4 + 8 unequal charges on the sphere S² with the Coulomb repulsion 1/r

12 classical particles lie on the unit sphere in ℝ³: 4 of kind A with charge q = 1 and 8 of kind B with charge q = 2. A pair at chord distance r has the energy qq′ times 1/r. Enclose the lowest total energy E₀.

Bounds are rounded outwards (lower ones down, upper ones up). Unless stated otherwise, gaps come from the printed bounds.

With t = x·y = 1 − r²/2, two unit charges have f(t) = 1/(2 − 2t)^(1/2). The zonal polynomials of S² are P₁ = t, P₂ = (3t² − 1)/2, P₃ = (5t³ − 3t)/2, P₄ = (35t⁴ − 30t² + 3)/8, … By the addition theorem, Σ_ij z_i z_j P_k(t_ij) ≥ 0 for any weights z.

First take z = q. Then any h = Σ c_k P_k ≤ f with c₁, c₂, … ≥ 0 gives E₀ ≥ [400c₀ − 36h(1)]/2, as Σq = 20 and Σq² = 36. That is the Delsarte–Yudin problem for M = 100/9 ≈ 11.111 equal particles. If their low multipoles vanished, a particle's partners would have Σ t^j = M⟨t^j⟩ − 1, with the uniform average ⟨t^j⟩, that is −1, 2.7037, −1, 1.2222, −1, … The best h of degree m touches f at the nodes t of their Gauss or Radau rule, with weights w, and proves 18 Σ w f. The table uses the unrounded t and w.
m | t (w) | f(t) | lower bound
1 | −0.099 (10.11) | 0.6745 | 122.7
2 | −1 (2.44), 0.187 (7.68) | 0.5000, 0.7842 | 130.26
3 | −0.650 (4.64), 0.369 (5.47) | 0.5505, 0.8899 | 133.60
4 | −1 (0.84), −0.483 (4.46), 0.414 (4.82) | 0.5000, 0.5806, 0.9235 | 134.177

A single h touches f at the same t for all pairs, whatever their charges. Instead give pairs of the kinds a and b their own h_ab = c_ab + Σ G_k[a, b] P_k ≤ f. If the matrices G_k are positive semidefinite, each multipole term T_k = ½ Σ_ij q_i q_j G_k[a_i, a_j] P_k(t_ij) is nonnegative, and E is a constant plus Σ_pairs qq′(f − h_ab) + Σ T_k. A certificate of degree 4, checked in interval arithmetic, is
h_AA = 0.85049 + 0.5963 P₁ + 0.3736 P₂ + 0.2065 P₃ + 0.0787 P₄
h_AB = 0.83899 + 0.5472 P₁ + 0.3088 P₂ + 0.1419 P₃ + 0.0413 P₄
h_BB = 0.82351 + 0.5022 P₁ + 0.2553 P₂ + 0.0984 P₃ + 0.0217 P₄
The G_k pass an exact positivity test, with determinants 3.4×10⁻⁵, 2.3×10⁻⁵, 0.00018, 2.1×10⁻⁶. The constant is qq′c_ab for each pair, less ½q² Σ_k G_k[a, a] for each particle:
E₀ ≥ 6 × 0.85049 + 64 × 0.83899 + 112 × 0.82351 − 2 × 1.2551 − 16 × 0.8776 = 134.47962.

Semidefinite programs give the best certificates. The middle columns are the dual optimum's nearest shell with at least 0.05 partners, as t (partners), and are uncertified.
degree | A around A | A around B | B around B | lower bound | seconds
1 | −0.011 (3) | −0.065 (4) | −0.123 (7) | 122.8 | 0.04
2 | 0.315 (2.96) | 0.236 (2.82) | 0.15 (5.46) | 130.36 | 0.07
4 | 0.634 (1.45) | 0.499 (1.69) | 0.342 (3.66) | 134.484 | 0.1
5 | 0.645 (0.79) | 0.506 (1.87) | 0.341 (3.51) | 134.517 | 0.1
9 | 0.634 (0.16) | 0.505 (2.11) | 0.352 (3.2) | 134.5442 | 0.3
16 | 0.635 (0.18) | 0.505 (2.1) | 0.352 (3.21) | 134.5442 | 0.5

The best of 800 numerical descents (point group C2v) has its nearest pairs in these ranges (up to four in a row).
pairs | t (partners) | energy of all such pairs
A around A | 0.68 (0.5), 0.6 (2), −0.14 (0.5) | 6.3974
A around B | 0.53 to 0.5 (1), 0.39 (0.25), −0.16 (0.5), −0.29 (0.5) | 45.8128
B around B | 0.41 to 0.32 (3.75), −0.33 (0.5), −0.57 to −0.63 (2.25), −0.93 (0.5) | 82.4194
So 134.5442 ≤ E₀ ≤ 134.6296. Relative to the correlation energy (the 47.37 saved over random positions), the gap is 0.96% with a single h of degree 4, and with matrices 25% at degree 1, 9.0% at 2, 0.31% at 4, 0.24% at 5, 0.18% at 9 and 0.18% at 16.

From unrounded values, the last gap comes from f − h on BB pairs (19%), f − h on AB pairs (19%), T₁ (14%), T₆ (12%) and other terms, each no larger (36% in all). In the degree-16 certificate, the top eigenvectors of G₁, G₂, …, times the charges, weight a B 1.8, 1.59, 1.3, 0.92, 0.37 times as much as an A, against the charge ratio 2.